Closed-form bounds for a benzenoid C₃₄H₂₀ hydrocarbon of eight rings in the Hubbard model

The molecule is C₃₄H₂₀, with the SMILES c1ccc2cc3c(cc2c1)c1ccccc1c1ccc2c(ccc4ccc5ccccc5c42)c13. Its 34 carbons, numbered in that order, have one π orbital each, and the 41 bonds are 1–2–…–10, 11–12–…–33, 1–10, 4–9, 6–34, 7–11, 11–16, 17–34, 20–33, 21–34, 24–33 and 27–32. The Hamiltonian is H = −t Σ hᵢⱼ + U Σ nᵢ↑nᵢ↓, where hᵢⱼ = Σσ (c†ᵢσ cⱼσ + h.c.) hops along a bond. Here t = 1 and U = 2, so energies are in units of t.

We bracket E₀, the lowest energy of this finite lattice model with 34 π electrons, from the bond graph and its spectrum. Working figures are rounded, while bounds come from interval arithmetic.

Bounds are rounded outwards (lower ones down, upper ones up), and working figures to the nearest. Gaps and percentages come from the printed bounds.

The graph is bipartite, with the 17 atoms 1, 3, 5, 7, 9, 12, 14, 16, 18, 20, 22, 24, 26, 28, 30, 32 and 34 on one sublattice and 17 on the other, so by Lieb's theorem the ground state has spin 0. Its adjacency matrix A has no zero eigenvalues, and the eigenvalues are ±x, where y = x² solves y¹⁷ − 41y¹⁶ + 758y¹⁵ − … − 2809 = 0. So x = 2.616, 2.446, 2.223, 2.085, 1.807, 1.722, 1.495, 1.438, 1.333, 1.227, 1.190, 1.088, 0.930, 0.808, 0.624, 0.603 and 0.446. Dropping the repulsion gives E₀ ≥ −2Σx ≥ −48.162.

Langer and Mattis's bound splits H − 17 by spin, into two copies of Tσ + 0.5Σsᵢ(nᵢσ − ½), where Tσ is one spin's hopping and sᵢ = 2nᵢ,−σ − 1 = ±1 is conserved. With s the diagonal matrix of those signs, each is at least −½tr√(A² + 0.25 − 0.5(As + sA)). Changing sign on one sublattice reverses only the last term, so by concavity it can be dropped:
E₀ ≥ 17 − tr√(A² + 0.25) ≈ 17 − 2(2.663 + 2.497 + 2.279 + 2.144 + 1.875 + 1.793 + 1.576 + 1.522 + 1.424 + 1.325 + 1.291 + 1.197 + 1.056 + 0.950 + 0.800 + 0.783 + 0.670) = −34.690, and the certified bound is E₀ ≥ −34.691.

Counting closed walks avoids the eigenvalues. From tr A² = 82, Jensen's inequality gives E₀ ≥ 17 − 34√(41/17 + 0.25) ≥ −38.471. The graph has 41 bonds, 62 two-bond paths, 96 three-bond paths, 14 three-armed stars and eight 6-cycles, so tr A⁴ = 2×41 + 4×62 = 330 and tr A⁶ = 2×41 + 12×62 + 6×96 + 12×14 + 12×8 = 1666. The Gauss rule with these moments of y = x² has nodes at the roots of 281y² − 1849y + 1732, 1.13119 and 5.44889, with weights 23.91600 and 10.08400. It can only overestimate √(y + 0.25), whose fourth derivative is negative, so E₀ ≥ −35.180, which recovers 87% of the 3.780 that Jensen lost.

From above, the free determinant has double occupancy 1/4 on each atom, so E₀ ≤ 17 − 2Σx ≤ −31.161.

The free determinant Φ can also be mixed with Σ(nᵢ↑ − ½)(nᵢ↓ − ½)Φ. Φ's bond orders pᵢⱼ = (sign A)ᵢⱼ run from 0.426 on 7–11 to 0.762 on 25–26. Before rounding, they have Σp⁴ = 5.701 over all pairs and Σp³ = 8.873 over bonds. By Wick's theorem the new state has norm² v = (34 + 2×5.701)/16 = 2.838, and lies (48.162 + 2×8.873)/(4v) = 5.806 above Φ. This two-state mixture has about −31.162 + 2.903 − √(2.903² + 4v), and gives E₀ ≤ −32.706.

With the two-state mixture, −34.691 ≤ E₀ ≤ −32.706, a gap of 6.1% of that state's binding energy from separate atoms. The ground state is also a trial state at any other U′, with energy E₀ + (U′ − 2)D, where D = Σ⟨nᵢ↑nᵢ↓⟩. Langer and Mattis's bound is −44.151 at U′ = 0.5 and −26.348 at U′ = 4, so (−26.348 + 32.706)/2 ≤ D ≤ (−32.706 + 44.151)/1.5. The mean double occupancy D/34 therefore lies between 0.093 and 0.225.